Sturmian bounds for H₇⁶⁺ as a piece of the diamond lattice

Nuclei 1–7, each of charge 1, are fixed at (0,0,2), (0,2,0), (1,1,1), (1,3,3), (2,0,0), (2,2,2) and (3,1,3), in units of 1.2/√3. An electron in ℝ³, at distances r₁, …, r₇ from them, has H = −½Δ − 1/r₁ − … − 1/r₇ in atomic units. We enclose its ground energy E.

Bounds are rounded outwards (lower ones down, upper ones up), and the ratios Mv/v up for E's lower bound and down for its upper one. Gaps and percentages of −E come from the printed bounds.

The point group Cs makes the sites within {2,5} and {4,7} equivalent. The table gives the distances Rᵢⱼ, the potential of the other charges Zⱼ, and ⟨H⟩ (rounded up) in each nucleus's own 1s orbital. Distances, overlaps and matrices are shown rounded, but used unrounded.
site | to 1 | to 2 | to 3 | to 4 | to 5 | to 6 | to 7 | Σ Zⱼ/Rᵢⱼ | 1s energy
1 | 0 | 1.96 | 1.2 | 2.30 | 1.96 | 1.96 | 2.30 | 3.23 | −3.44
2 | 1.96 | 0 | 1.2 | 2.30 | 1.96 | 1.96 | 3.02 | 3.13 | −3.35
3 | 1.2 | 1.2 | 0 | 1.96 | 1.2 | 1.2 | 1.96 | 4.35 | −4.12
4 | 2.30 | 2.30 | 1.96 | 0 | 3.02 | 1.2 | 1.96 | 3.06 | −3.29
6 | 1.96 | 1.96 | 1.2 | 1.2 | 1.96 | 0 | 1.2 | 4.03 | −3.94
Site 3 gives E ≤ −4.12, and merging all 7 units of charge gives E ≥ −24.5.

In the inner product of −½Δ + k²/2, k/rᵢ = Σₙ Pᵢₙ/n, where Pᵢₙ projects on the n² Sturmians of shell n about site i (hydrogen orbitals, all with exponent k). So H ≥ −k²/2 exactly when K = Σ ZᵢPᵢₙ/n is at most k (Birman–Schwinger). Past shell N, replacing 1/n by 1/(N+1) raises K and gives a lower bound on E, while replacing it by 0 gives an upper bound. As Σₙ Pᵢₙ = 1, either leaves a finite matrix.

For N = 1, K ≤ 3.5 + ½Σ ZᵢPᵢ₁, and that sum's nonzero eigenvalues are those of Mᵢⱼ = S(Rᵢⱼ)Zⱼ, with the overlap S(R) = (1+kR)e^(−kR). For a positive v, the top one lies between the least and greatest (Mv)ᵢ/vᵢ (Collatz–Wielandt). At k = 4.1, S(1.2) = 0.043, S(1.96) = 0.0029, S(2.30) = 0.00084 and the rest are under 0.0005. Here are M, with its columns summed over equivalent sites, and a v:
M | 1 | 2,5 | 3 | 4,7 | 6 | v | Mv/v
1 | 1 | 0.006 | 0.043 | 0.002 | 0.003 | 1 | 1.054
2 | 0.003 | 1.003 | 0.043 | 0.001 | 0.003 | 1 | 1.053
3 | 0.043 | 0.086 | 1 | 0.006 | 0.043 | 1 | 1.179
4 | 0.001 | 0.001 | 0.003 | 1.003 | 0.043 | 1 | 1.051
6 | 0.003 | 0.006 | 0.043 | 0.086 | 1 | 1 | 1.139
So K ≤ 3.5 + 1.179/2 ≤ 4.1, and E ≥ −8.405.
For the upper bound, K ≥ Σ ZᵢPᵢ₁. At k = 1.95, S(1.2) = 0.322, S(1.96) = 0.106, S(2.30) = 0.062 and S(3.02) = 0.019. Here are M, with its columns summed over equivalent sites, and a v:
M | 1 | 2,5 | 3 | 4,7 | 6 | v | Mv/v
1 | 1 | 0.211 | 0.322 | 0.124 | 0.106 | 8 | 1.987
2 | 0.106 | 1.106 | 0.322 | 0.081 | 0.106 | 8 | 1.950
3 | 0.322 | 0.643 | 1 | 0.211 | 0.322 | 13 | 1.979
4 | 0.062 | 0.081 | 0.106 | 1.106 | 0.322 | 7 | 1.970
6 | 0.106 | 0.211 | 0.322 | 0.643 | 1 | 11 | 2.020
So K reaches 1.950 ≥ 1.95, and E ≤ −1.90125.

More shells, with k tuned, give these bounds in interval arithmetic. Only functions invariant under Cs are needed, as the ground state is positive.
N | functions | tail 7/(N+1) | lower | upper | gap/(−E) | time
1 | 5 | 7/2 | −8.22 | −1.93 | 135% | 30 ms
2 | 22 | 7/3 | −5.34 | −3.07 | 49% | 20 ms
3 | 58 | 7/4 | −4.81 | −4.00 | 17% | 30 ms
4 | 120 | 7/5 | −4.72 | −4.50 | 4.7% | 40 ms
6 | 350 | 1 | −4.691 | −4.658 | 0.71% | 0.1 s
8 | 768 | 7/9 | −4.685 | −4.671 | 0.30% | 0.7 s
11 | 1870 | 7/12 | −4.6816 | −4.6763 | 0.11% | 4.1 s
From N = 6 to 11 the gap falls like N^−3.0. The upper bound passes site 3's −4.12 by N = 4. An uncertified Ritz calculation in 337 Gaussians gives −4.6796.

A cut only misprices the weight beyond it. Here, uncertified, are the N = 11 trial state's weights ⟨Pᵢₙ⟩ in percent, the Gaussians' ⟨1/rᵢ⟩ = −∂E/∂Zᵢ, and the same derivative of the N = 2 lower bound.
site | n=1 | 2 | 3 | 4 | 5 | n>5 | ⟨1/rᵢ⟩ | at N=2
1 | 7.8 | 24.6 | 38.8 | 22.9 | 3.3 | 2.6 | 0.750 | 1.06
2 | 6.1 | 21.1 | 37.5 | 26.4 | 5.9 | 3.0 | 0.705 | 1.04
3 | 44.3 | 38.5 | 12.9 | 3.2 | 0.5 | 0.6 | 1.30 | 1.71
4 | 4.0 | 15.4 | 32.1 | 30.7 | 12.5 | 5.3 | 0.628 | 0.975
6 | 26.6 | 36.4 | 26.1 | 9.0 | 0.8 | 1.1 | 1.06 | 1.41
So ⟨−½Δ⟩ ≈ −4.680 + 0.750 + 2×0.705 + 1.30 + 2×0.628 + 1.06 ≈ 1.1. Cutting only some sites from 8 shells to 2 drops the lower bound from −4.685 to −4.946 for {4,7} (5.6% of −E), −4.860 for {2,5} (3.7%), −4.748 for {1} (1.3%), −4.709 for {6} (0.51%) and −4.696 for {3} (0.24%).

Taking one nucleus away, with the others fixed, releases its repulsion less the rise in E:
removed | N | new E | repulsion lost | net energy released
1 | 12 | [−4.0052, −4.0012] | [3.2346, 3.2347] | [2.5542, 2.5636]
2 | 9 | [−4.0465, −4.0382] | [3.1305, 3.1306] | [2.487, 2.501]
3 | 9 | [−3.6264, −3.6175] | [4.3539, 4.3540] | [3.289, 3.305]
4 | 9 | [−4.1085, −4.1005] | [3.0554, 3.0555] | [2.474, 2.488]
6 | 9 | [−3.8082, −3.7991] | [4.0309, 4.0310] | [3.148, 3.163]
Losing nucleus 3 provably releases most among these.